Handy–Bessis bounds for the potential −0.5/r − 5r + 0.25r³ (two dimensions, ℓ = 0)

A particle in two dimensions has H = ½p² + V(r), with V = −0.5/r − 5r + 0.25r³ and ħ = m = 1. Its angular momentum is ℓ = 0. Bound the lowest level of this sector, E₀.

Bounds, including derived ones, are rounded outwards (lower ones down, upper ones up). Widths and widening factors come from the printed numbers.

The reduced radial function u obeys −0.5u″ + Uu = Eu, with U = −0.125r⁻² − 0.5r⁻¹ − 5r + 0.25r³, and vanishes at the origin like √r. The lowest state has no node, so μₜ = ∫rᵗ Gu dr, with G = √r, are the moments of a positive measure. For a test function Gh, (H − E)Gh = GR with
  R = −0.5h″ − 0.5r⁻¹h′ + (0.25r³ − 5r − 0.5r⁻¹ − E)h.
At E = E₀, ∫GRu dr = 0. Taking h = rᵗ gives
  0.25μₜ₊₃ − 5μₜ₊₁ − Eμₜ − 0.5μₜ₋₁ − 0.5t²μₜ₋₂ = 0
With μ₀ = 1, in terms of E, μ₁, μ₋₁ and μ₂,
  μ₃ = 4E + 20μ₁ + 2μ₋₁
  μ₄ = 2 + 4Eμ₁ + 2μ₋₁ + 20μ₂
  μ₅ = 8 + 80E + 402μ₁ + 40μ₋₁ + 4Eμ₂
  μ₆ = 40 + 16E² + 18μ₁ + 160Eμ₁ + 40μ₋₁ + 8Eμ₋₁ + 402μ₂

Their Hankel matrix must be positive, also when weighted by r⁻¹. For instance,
  μ₁μ₃ − μ₂² = 4Eμ₁ + 20μ₁² + 2μ₁μ₋₁ − μ₂² ≥ 0
  μ₂μ₄ − μ₃² = −16E² − 160Eμ₁ + 2μ₂ − 16Eμ₋₁ − 400μ₁² + 4Eμ₁μ₂ − 80μ₁μ₋₁ + 20μ₂² + 2μ₂μ₋₁ − 4μ₋₁² ≥ 0
Where that fails, some h has R > 0, which the integral above forbids at E₀. At E = −8.3,
  h = r⁵ − 60r³ + 240r² − 280r + 140
  h′ = 5r⁴ − 180r² + 480r − 280
  h″ = 20r³ − 360r + 480
  R = 0.25r⁸ − 20r⁶ + 68.3r⁵ + 229.5r⁴ − 1675.5r³ + 3422r² − 2874r + 822 + 70r⁻¹
R is positive for r > 0, with minimum 6.2 at r ≈ 2.52. As h > 0 too, the local energy E + R/h exceeds E, and E₀ > −8.3 (Barta).
At E = −7.5,
  h = r⁷ − 120r⁵ + 800r⁴ − 1940r³ + 1780r² − 700r + 260
  h′ = 7r⁶ − 600r⁴ + 3200r³ − 5820r² + 3560r − 700
  h″ = 42r⁵ − 2400r³ + 9600r² − 11640r + 3560
  R = 0.25r¹⁰ − 35r⁸ + 207.5r⁷ + 114.5r⁶ − 4479.5r⁵ + 15585r⁴ − 22285r³ + 11420r² + 1290r − 1260 + 220r⁻¹
R is positive for r > 0, with minimum 4.0 at r ≈ 3.21. Here h changes sign at r ≈ 1.19 and 3.74. Kept only where h < 0, so that hR < 0, the test function is a trial state of energy below E, so E₀ < −7.5.
The table has the best bounds found as more moments are used, each with an exactly checked h. Diagonalization guides the search for E. The interval's width is relative to the first excitation energy in this sector, E₁ − E₀ ≈ 1.88.

moments up to | matrix size | E₀ | width | seconds
r⁴ | 3 | none | — | 0.01
r⁶ | 4 | [−9.13, −2.53] | 3.5 | 0.03
r⁸ | 5 | [−8.19, −5.84] | 1.3 | 0.03
r¹⁰ | 6 | [−8.08, −7.61] | 0.25 | 0.03
r¹² | 7 | [−7.93, −7.76] | 0.090 | 0.04
r¹⁴ | 8 | [−7.887, −7.834] | 0.028 | 0.04
r¹⁶ | 9 | [−7.869, −7.852] | 0.0090 | 0.06
r²⁰ | 11 | [−7.8611, −7.85975] | 7.2×10⁻⁴ | 0.08
r²⁴ | 13 | [−7.86031, −7.860208] | 5.4×10⁻⁵ | 0.1
r²⁸ | 15 | [−7.860238, −7.8602307] | 3.9×10⁻⁶ | 0.2
r³² | 17 | [−7.86023228, −7.86023192] | 1.9×10⁻⁷ | 0.2

With moments up to r¹²: leaving out the matrix weighted by r⁻¹ widens the interval to [−7.95, −7.51], by a factor of 2.6. Any positive factor may multiply both the measure and the test function, which changes the recursion. With moments up to r¹², and factors scaled to the diagonalized state's size:

factor | E₀ | width
exp(−0.2r) | [−7.92, −7.72] | 0.11
exp(−0.4r) | [−7.902, −7.71] | 0.10
exp(−r) | [−7.96, −7.78] | 0.096
exp(−0.03r²) | [−7.910, −7.75] | 0.085
exp(−0.08r²) | [−7.885, −7.76] | 0.066
exp(−0.2r²) | [−7.897, −7.842] | 0.029

With the factor exp(−0.2r²),
  R = −0.5h″ + (0.4r − 0.5r⁻¹)h′ + (0.25r³ − 0.08r² − 5r + 0.4 − 0.5r⁻¹ − E)h
  0.25μₜ₊₃ − 0.08μₜ₊₂ − 5μₜ₊₁ + [0.4(t + 1) − E]μₜ − 0.5μₜ₋₁ − 0.5t²μₜ₋₂ = 0
At E = −8.3,
  h = r⁵ − 10r⁴ + 300r² − 600r + 400
  h′ = 5r⁴ − 40r³ + 600r − 600
  h″ = 20r³ − 120r² + 600
  R = 0.25r⁸ − 2.58r⁷ − 4.2r⁶ + 135.7r⁵ − 277.5r⁴ − 1359.5r³ + 5898r² − 7610r + 3180 + 100r⁻¹
R is positive for r > 0, with minimum 2.7 at r ≈ 2.60. Also h > 0, so E₀ > −8.3.
At E = −7.65,
  h = r⁷ − 20r⁶ + 140r⁵ − 390r⁴ + 340r³ + 140r² − 460r + 234
  h′ = 7r⁶ − 120r⁵ + 700r⁴ − 1560r³ + 1020r² + 280r − 460
  h″ = 42r⁵ − 600r⁴ + 2800r³ − 4680r² + 2040r + 280
  R = 0.25r¹⁰ − 5.08r⁹ + 31.6r⁸ + 2.15r⁷ − 793.3r⁶ + 3350.3r⁵ − 5299.7r⁴ + 985.3r³ + 6470.28r² − 6657r + 1833.7 + 113r⁻¹
R is positive for r > 0, with minimum 1.9 at r ≈ 1.95. Here h changes sign at r ≈ 0.883 and 3.80, so E₀ < −7.65.

moments up to | E₀ with this factor | width | seconds
r⁴ | ≤ −2.42 | — | 0.02
r⁶ | [−8.36, −5.54] | 1.5 | 0.03
r⁸ | [−8.16, −7.48] | 0.36 | 0.03
r¹⁰ | [−7.93, −7.71] | 0.12 | 0.04
r¹² | [−7.897, −7.842] | 0.029 | 0.06
r¹⁴ | [−7.8640, −7.849] | 0.0080 | 0.08
r¹⁶ | [−7.8628, −7.8594] | 0.0018 | 0.09
r²⁰ | [−7.86037, −7.860202] | 8.9×10⁻⁵ | 0.1
r²⁴ | [−7.860238, −7.8602309] | 3.8×10⁻⁶ | 0.1
r²⁸ | [−7.86023222, −7.86023198] | 1.3×10⁻⁷ | 0.3

E₀ is concave in the coefficient of r³ in V, with slope ⟨r³⟩. The same method gives E₀ ≥ −7.9494762 at 0.245 and E₀ ≥ −7.7736399 at 0.255. The chords to E₀ ≤ −7.86023198 at 0.25 put ⟨r³⟩ in [17.31, 17.85], and diagonalization gives 17.58.

Let E* be the lowest level for ℓ = 1. With test functions r^(3/2) exp(−0.2r²) h,
  R = −0.5h″ + (0.4r − 1.5r⁻¹)h′ + (0.25r³ − 0.08r² − 5r + 0.8 − 0.5r⁻¹ − E)h
  0.25μₜ₊₃ − 0.08μₜ₊₂ − 5μₜ₊₁ + [0.4(t + 2) − E]μₜ − 0.5μₜ₋₁ − 0.5t(t + 2)μₜ₋₂ = 0
  μ₃ = −3.2 + 4E + 20μ₁ + 2μ₋₁ + 0.32μ₂
  μ₄ = (610 + 800E + 1000μ₁ + 2500Eμ₁ + 4150μ₋₁ + 12564μ₂)/625
  μ₅ = (−745120 + 1256400E + 6289250μ₁ + 20000Eμ₁ + 658200μ₋₁ + 100512μ₂ + 62500Eμ₂)/15625
At E = −7.87,
  h = r⁷ + 30r⁶ − 330r⁵ + 1000r⁴ − 1000r³ + 700r² − 570r + 800
  h′ = 7r⁶ + 180r⁵ − 1650r⁴ + 4000r³ − 3000r² + 1400r − 570
  h″ = 42r⁵ + 900r⁴ − 6600r³ + 12000r² − 6000r + 1400
  R = 0.25r¹⁰ + 7.42r⁹ − 89.9r⁸ + 137.87r⁷ + 1651.6r⁶ − 8312.6r⁵ + 14516.5r⁴ − 7849.4r³ − 2085r² − 2019.9r + 4421 + 455r⁻¹
R is positive for r > 0, with minimum 27 at r ≈ 2.58. Also h > 0, so E* > −7.87.
At E = −7.71,
  h = r⁷ − 16r⁶ + 97r⁵ − 274r⁴ + 356r³ − 154r² − 120r + 100
  h′ = 7r⁶ − 96r⁵ + 485r⁴ − 1096r³ + 1068r² − 308r − 120
  h″ = 42r⁵ − 480r⁴ + 1940r³ − 3288r² + 2136r − 308
  R = 0.25r¹⁰ − 4.08r⁹ + 20.53r⁸ + 15.05r⁷ − 549.14r⁶ + 2298.99r⁵ − 4232.32r⁴ + 2700.86r³ + 2268.26r² − 4162.2r + 1527 + 130r⁻¹
R is positive for r > 0, with minimum 0.082 at r ≈ 2.25. Here h changes sign at r ≈ 0.845 and 4.26, so E* < −7.71.
Moments up to r²⁸ put E* in [−7.76740839, −7.76740830], and E* − E₀ in [0.09282359, 0.09282392].